One electron on the bare nuclei of boron trifluoride

The 4 nuclei of BF₃ are fixed by this idealized Z-matrix, in bohr and degrees:
F1
B2 F1 2.75
F3 B2 2.75 F1 120
F4 B2 2.75 F1 120 F3 180
One nonrelativistic electron in ℝ³ has H = −½Δ − Σ Zᵢ/rᵢ in atomic units. We enclose the deepest levels of this ion, BF₃³¹⁺.

Bounds are rounded outwards (lower ones down, upper ones up). Percentages come from the printed numbers.

Near a nucleus Z, the other 3 attract by Φ + U₁ + U₂ + …, where the multipole Uₗ has the angular mean square (Mₗrˡ)²/(2l+1), so M₁ is the field. Its 1s level should be near e = −Z²/2 − Φ. Distances are shown rounded, but all sums use them unrounded.
F1, F3 and F4: Φ = 5/2.75 + 2×9/4.76 ≈ 5.597, so e ≈ −46.097. The fields at F1, 0.66 from B2, 0.40 from F3 and 0.40 from F4, combine to M₁ = 1.35; M₂ = 0.346 and M₃ = 0.10.
B2: Φ = 3×9/2.75 ≈ 9.818, so e ≈ −22.318. The fields, 1.2 from F1, 1.2 from F3 and 1.2 from F4, combine to M₁ = 0; M₂ = 0.649 and M₃ = 0.373.

Cutting space into disjoint balls and their exterior, with Neumann conditions, lowers every level. For a nucleus alone in a ball of radius d, the slopes of hydrogen's regular s and p solutions at Zd give floors, in units of Z²: F (d = 1.2) has its first two levels above −0.501×81 and −0.136×81; B (d = 0.8) has its first two levels above −0.53×25 and −0.205×25. In B2's ball the others attract by at most Σ Z/(distance − 0.8) ≈ 3×9/1.95, which rounds up to 13.9. The exterior's potential is harmonic, so it is lowest on some ball's surface. For each ball, here are that attraction, the floors under its first two levels, and the floor under the potential on its surface.
ball | others | first | second | surface
F1, F3, F4 | 8.3 | −48.9 | −19.4 | −15.8
B2 | 13.9 | −27.2 | −19.1 | −20.2
So at most 4 levels lie under ρ = −20.2, set by B2's surface, and the ground energy is at least −48.9, against −512 for the united atom.

With that count, Temple's lower bound lies about σ²/(−20.2 − e) under the energy of a trial function with variance σ². A plain 1s has σ² ≈ M₁²/Z² + 9M₂²/2Z⁴ + 45M₃²/Z⁶. The factor 1 + Σ Uₗ(1/(lZ²) + r/((l+1)Z)), over l ≤ L, cancels those multipoles and gains about 9M₁²/4Z⁴ + 15M₂²/2Z⁶ + 525M₃²/8Z⁸.
F1, F3 and F4: σ² ≈ 1.35²/81 + 0.346²/1458 + 0.10²/11810 ≈ 0.023, and with every remainder bounded it is at most 0.023, costing 0.023/25.9 = 0.00089. Polarizing gains 0.00063 + 1.7×10⁻⁶ + 1.5×10⁻⁸, and leaves σ² ≤ 0.00011, 4.1×10⁻⁶, 3.0×10⁻⁶ for L = 1, 2, 3.
B2: σ² ≈ 0²/25 + 0.649²/139 + 0.373²/347 ≈ 0.0034, and with every remainder bounded it is at most 0.0038, costing 0.0038/2.12 = 0.0018. Polarizing gains 0 + 0.00020 + 2.3×10⁻⁵, and leaves σ² ≤ 0.0038, 0.00058, 8.1×10⁻⁵ for L = 1, 2, 3.

Lehmann's method treats the 4 functions together: if (H−λ)(H−ρ) is negative on the span of m of them, m levels lie between λ and ρ. Terms between sites are bounded by Cauchy–Schwarz. This and Ritz's upper bounds take 0.3 s of interval arithmetic. The table has each level's enclosure without polarization, its widths before rounding as L grows, and the best enclosure.
level | near | L=0 | widths at L=1, 2, 3 | best | width/Φ
1 | F1/F3/F4 | [−46.09808, −46.09720] | 4×10⁻⁶, 1×10⁻⁷, 1×10⁻⁷ | [−46.09782773, −46.09782762] | 2×10⁻⁶%
2 | F1/F3/F4 | [−46.09808, −46.09720] | 4×10⁻⁶, 1×10⁻⁷, 1×10⁻⁷ | [−46.09782773, −46.09782762] | 2×10⁻⁶%
3 | F1/F3/F4 | [−46.09808, −46.09720] | 4×10⁻⁶, 1×10⁻⁷, 1×10⁻⁷ | [−46.09782773, −46.09782762] | 2×10⁻⁶%
4 | B2 | [−22.3200, −22.3181] | 0.002, 0.0003, 4×10⁻⁵ | [−22.31845, −22.31840] | 0.0005%

F3 and F4, 4.76 apart, have an element of H − e of at most 8×10⁻¹¹ between their functions. Levels 2 and 3 aren't resolved, and differ by at most 1.1×10⁻⁷. To more digits B2's e is in [−22.3181819, −22.3181818], so level 4 lies between 0.000218 and 0.000269 below it. The balls' −48.9 was 6.1% too low.